16 free fermions in a polyomino of 14 squares

A B · · ·
C D E · ·
F G H I J
K L M N ·

A to N are unit squares. Spinless fermions fill the lowest 16 levels λₙ of the continuum −∇² in their union, which has hard walls. Bound each level and the total energy. Is Weyl's two-term formula a bound?

Bounds are rounded outwards (lower ones down, upper ones up). Gaps and percentages come from the printed numbers.

With area 14, the Li–Yau bound on the sum is 2π×16²/14 ≥ 114.8. Cutting the region into rectangles, and freeing each side that isn't entirely wall, lowers every level. A rectangle's levels are π² times the sum of (half-waves/length)² along x and y:

piece | size | hard on | levels/π²
AB | 2×1 | left, right, top | (1/2)² + (1/2)² = 1/2; 1 + (1/2)² = 5/4; too high: (1/2)² + (3/2)² = 5/2
CDEFGHKLM | 3×3 | left, bottom | (1/6)² + (1/6)² = 1/18; (1/6)² + (1/2)² = 5/18; (1/2)² + (1/6)² = 5/18; (1/2)² + (1/2)² = 1/2; (1/6)² + (5/6)² = 13/18; (5/6)² + (1/6)² = 13/18; (1/2)² + (5/6)² = 17/18; (5/6)² + (1/2)² = 17/18; (1/6)² + (7/6)² = 25/18; (5/6)² + (5/6)² = 25/18; (7/6)² + (1/6)² = 25/18; too high: (1/2)² + (7/6)² = 29/18
IN | 1×2 | bottom, top | 0 + (1/2)² = 1/4; 0 + 1 = 1; 1 + (1/2)² = 5/4; too high: 1 + 1 = 2
J | 1×1 | right, bottom, top | (1/2)² + 1 = 5/4; too high: (3/2)² + 1 = 13/4

Hard partitions raise every level:

piece | size | levels/π²
AB | 2×1 | (1/2)² + 1 = 5/4; 1 + 1 = 2; too high: (3/2)² + 1 = 13/4
CDEFGHKLM | 3×3 | (1/3)² + (1/3)² = 2/9; (1/3)² + (2/3)² = 5/9; (2/3)² + (1/3)² = 5/9; (2/3)² + (2/3)² = 8/9; (1/3)² + 1 = 10/9; 1 + (1/3)² = 10/9; (2/3)² + 1 = 13/9; 1 + (2/3)² = 13/9; (1/3)² + (4/3)² = 17/9; (4/3)² + (1/3)² = 17/9; 1 + 1 = 2; too high: (2/3)² + (4/3)² = 20/9
IN | 1×2 | 1 + (1/2)² = 5/4; 1 + 1 = 2; too high: 1 + (3/2)² = 13/4
J | 1×1 | 1 + 1 = 2; too high: 1 + 2² = 5

Crouzeix–Raviart levels μₙ on triangles of diameter at most h give 1/λₙ ≤ 1/μₙ + (0.1893h)² (Liu). This proves λ₁₈ ≥ 20.5, which lets the Lehmann–Goerisch method turn 17 piecewise polynomial Ritz functions into lower bounds. Level by level, there are four lower bounds and two upper ones:

n | ≥ cut | ≥ enclosing 5×4 box | ≥ Liu | ≥ Lehmann | ≤ Ritz | ≤ partitioned
1 | 0.54 | 1.01 | 1.75 | 1.76802 | 1.76803 | 2.20
2 | 2.46 | 2.19 | 3.52 | 3.55013 | 3.55015 | 5.49
3 | 2.74 | 2.86 | 4.55 | 4.59271 | 4.59273 | 5.49
4 | 2.74 | 4.04 | 5.96 | 6.00454 | 6.00455 | 8.78
5 | 4.93 | 4.16 | 7.11 | 7.17252 | 7.17254 | 10.97
6 | 4.93 | 5.94 | 8.60 | 8.69521 | 8.69524 | 10.97
7 | 7.12 | 6.02 | 9.87 | 9.98995 | 9.99001 | 12.34
8 | 7.12 | 6.93 | 10.48 | 10.60955 | 10.60961 | 12.34
9 | 9.32 | 7.13 | 11.57 | 11.69717 | 11.69722 | 14.26
10 | 9.32 | 8.78 | 12.73 | 12.88796 | 12.88803 | 14.26
11 | 9.86 | 9.10 | 13.39 | 13.56882 | 13.56892 | 18.65
12 | 12.33 | 10.26 | 14.45 | 14.67327 | 14.67340 | 18.65
13 | 12.33 | 10.48 | 15.91 | 16.16200 | 16.16228 | 19.74
14 | 12.33 | 11.44 | 17.00 | 17.25011 | 17.25109 | 19.74
15 | 13.70 | 11.86 | 17.40 | 17.67085 | 17.67166 | 19.74
16 | 13.70 | 12.33 | 19.35 | 19.73907 | 19.73922 | 19.74

Below, bracketing sums the cut and partitioned columns, and the finer Liu row and the last row sum theirs. The other rows are separate runs. Rows with a polynomial degree use Lehmann–Goerisch and Ritz, on meshes that are plain or graded towards the re-entrant corners. Liu's totals are compared with the last upper bound.

method | size | total ≥ | total ≤ | gap/upper | time
bracketing | 4 and 4 pieces | 125 | 214 | 42% | –
Liu, h = 0.50 | 318 edges | 146.4 | – | 17% | 80 ms
Liu, h = 0.13 | 5304 edges | 173.6 | – | 1.4% | 1.2 s
degree 2 | 95 functions | no bound, as Ritz value 17 is 23.44 | 186.6 | – | 10 ms
degree 3 | 226 functions | 167.6 | 176.8 | 5.2% | 40 ms
degree 3, graded | 532 functions | 171.2 | 176.5 | 3.0% | 70 ms
degree 5, graded | 2396 functions | 176.0318 | 176.0347 | 0.0016% | 0.3 s

With perimeter 18, Weyl's (14λ − 18√λ)/(4π) = n − 1/2 gives 2.47, 3.88, 5.17, 6.39, 7.58, 8.74, 9.87, 11.0, 12.1, 13.2, 14.3, 15.4, 16.4, 17.5, 18.6, 19.6. It is over 0.6% too high for n = 1, 2, 3, 4, 5, 8, 9, 10, 11, 12, 13, 14 and 15 and over 0.6% too low for n = 7 and 16, so it bounds the levels from neither side. Its total is 182.